An electron and a repulsive charge in a disc with a magnetic field: local-energy bounds

In effective atomic units, H = ½(−i∇ + A)² + 1/r acts in the 2D continuum region r < 4, with ψ = 0 at r = 4. The vector potential A_φ = 0.05r describes a uniform field B = 0.1. States go as e^(imφ). Bound E, the lowest level with m = −1, from both sides. Levels are counted within that sector.

Bounds, including intermediate ones, are rounded outwards (lower ones down, upper ones up). Gaps and shortfalls come from the printed numbers.

Here ½(m/r + A_φ)² = 0.5/r² − 0.05 + 0.00125r². Since 1/r − 0.05 + 0.00125r² ≥ 0.22, and the lowest level without it is at least 0.4588, E ≥ 0.6788.

Put r = 4x and write the radial function as r f(x). On 0 < x < 1,
  Hf = [−25x f″ − 75f′ + (200 − 40x + 16x³)f]/(800x).
The boundary condition is f(1) = 0. If f > 0 inside, E lies between the extremes of the local energy e = Hf/f (Barta). For e to stay finite, f needs f′(0) = (8/3)f(0) (the cusp) and f″(1) = −3f′(1).

For f = a₀ + a₁x + a₂x² + a₃x³ that means 8a₀ − 3a₁ = 0, a₀ + a₁ + a₂ + a₃ = 0 and 3a₁ + 8a₂ + 15a₃ = 0, so f = 21 + 56x − 141x² + 64x³ = (1 − x)(21 + 77x − 64x²). Then e = (4820 − 1985x + 362x² + 154x³ − 128x⁴)/(2100 + 7700x − 6400x²), which is least near x = 0.73 and greatest at x = 0, so 0.83 ≤ E ≤ 241/105.

Degree 4 allows:
  f = (1 − x)(3 + 11x + 5x² − 11x³) = 3 + 8x − 6x² − 16x³ + 11x⁴,
  f′ = 8 − 12x − 48x² + 44x³,
  f″ = −12 − 96x + 132x²,
  800x·Hf = 2680x + 4480x² − 9512x³ + 2968x⁴ − 536x⁵ − 256x⁶ + 176x⁷,
  e = (335 + 895x − 294x² + 77x³ + 10x⁴ − 22x⁵)/(300 + 1100x + 500x² − 1100x³).
Expand both polynomials in x^j(1 − x)^(5 − j):
j | numerator | denominator | ratio
0 | 335 | 300 | 1.117
1 | 2570 | 2600 | 0.988
2 | 6636 | 7900 | 0.840
3 | 7915 | 10000 | 0.792
4 | 4537 | 5200 | 0.873
5 | 1001 | 800 | 1.251
The denominators are positive, so f has no other zero and e is a weighted mean of the ratios. Rows 3 and 5, rounded outwards, prove 0.791 ≤ E ≤ 1.252.

Degree 9 does better:
  f = (1 − x)(48 + 176x + 122x² − 165x³ − 188x⁴ + 22x⁵ + 195x⁶ − 106x⁷ + 14x⁸) = 48 + 128x − 54x² − 287x³ − 23x⁴ + 210x⁵ + 173x⁶ − 301x⁷ + 120x⁸ − 14x⁹,
  f′ = 128 − 108x − 861x² − 92x³ + 1050x⁴ + 1038x⁵ − 2107x⁶ + 960x⁷ − 126x⁸,
  f″ = −108 − 1722x − 276x² + 4200x³ + 5190x⁴ − 12642x⁵ + 6720x⁶ − 1008x⁷,
  800x·Hf = 34480x + 91705x² − 40672x³ − 174822x⁴ − 165544x⁵ + 495683x⁶ − 307488x⁷ + 74050x⁸ − 4832x⁹ − 4256x¹⁰ + 1920x¹¹ − 224x¹²,
  e = (34480 + 126185x + 85513x² − 89309x³ − 254853x⁴ + 240830x⁵ − 66658x⁶ + 7392x⁷ + 2560x⁸ − 1696x⁹ + 224x¹⁰)/(38400 + 140800x + 97600x² − 132000x³ − 150400x⁴ + 17600x⁵ + 156000x⁶ − 84800x⁷ + 11200x⁸).
Expand both polynomials in x^j(1 − x)^(10 − j):
j | numerator | denominator | ratio
0 | 34480 | 38400 | 0.89792
1 | 470985 | 524800 | 0.89746
2 | 2772778 | 3092800 | 0.89653
3 | 9275055 | 10325600 | 0.89826
4 | 19354688 | 21549600 | 0.89815
5 | 26213221 | 29226400 | 0.89690
6 | 23314902 | 26004800 | 0.89656
7 | 13452053 | 14988000 | 0.89752
8 | 4823428 | 5370400 | 0.89815
9 | 973406 | 1085600 | 0.89665
10 | 84668 | 94400 | 0.89691
Rows 2 and 3, rounded outwards, prove 0.89652 ≤ E ≤ 0.89826. Subdivision sharpens that to 0.89688 ≤ E ≤ 0.89792, with e least near x = 0.98.

The next level in the sector is Δ ≈ 1.23 higher. Polynomials fitted to flatten e about a numerical solution's energy, checked exactly, give:
degree | lower | upper | gap/Δ | seconds
5 | 0.82 | 0.98 | 0.13 | 0.007
7 | 0.8946 | 0.9004 | 0.0047 | 0.01
9 | 0.89726 | 0.89741 | 1.2e-4 | 0.01
11 | 0.8973281 | 0.8973306 | 2.0e-6 | 0.02
14 | 0.8973293194 | 0.8973293211 | 1.4e-9 | 0.02

At E ≈ 0.8973 the eigenfunction's series begins 1 + 2.67x − 1.12x² − 5.99x³ − 0.551x⁴ + 5.11x⁵, and f/48 begins 1 + 2.67x − 1.13x² − 5.98x³ − 0.479x⁴ + 4.38x⁵. The printed f of degree 9 has ⟨r⟩ ≈ 2.401, against 2.401 for the eigenfunction (both uncertified). Its bounds are 8.5e-4 Δ apart, while its mean energy is only 3.0e-9 Δ above E (from unrounded values). The comparison bound falls short of the best upper bound by 0.18 Δ (potential's minimum).

Local-energy bounds on the lowest level at five values of m:
m | lower | upper
1 | 0.9973 | 0.9974
0 | 0.8105 | 0.8106
−1 | 0.8973 | 0.8974
−2 | 1.1530 | 1.1531
−3 | 1.5187 | 1.5188
So E lies above the lowest level of m = 0, and below every level of m = 1, −2 and −3.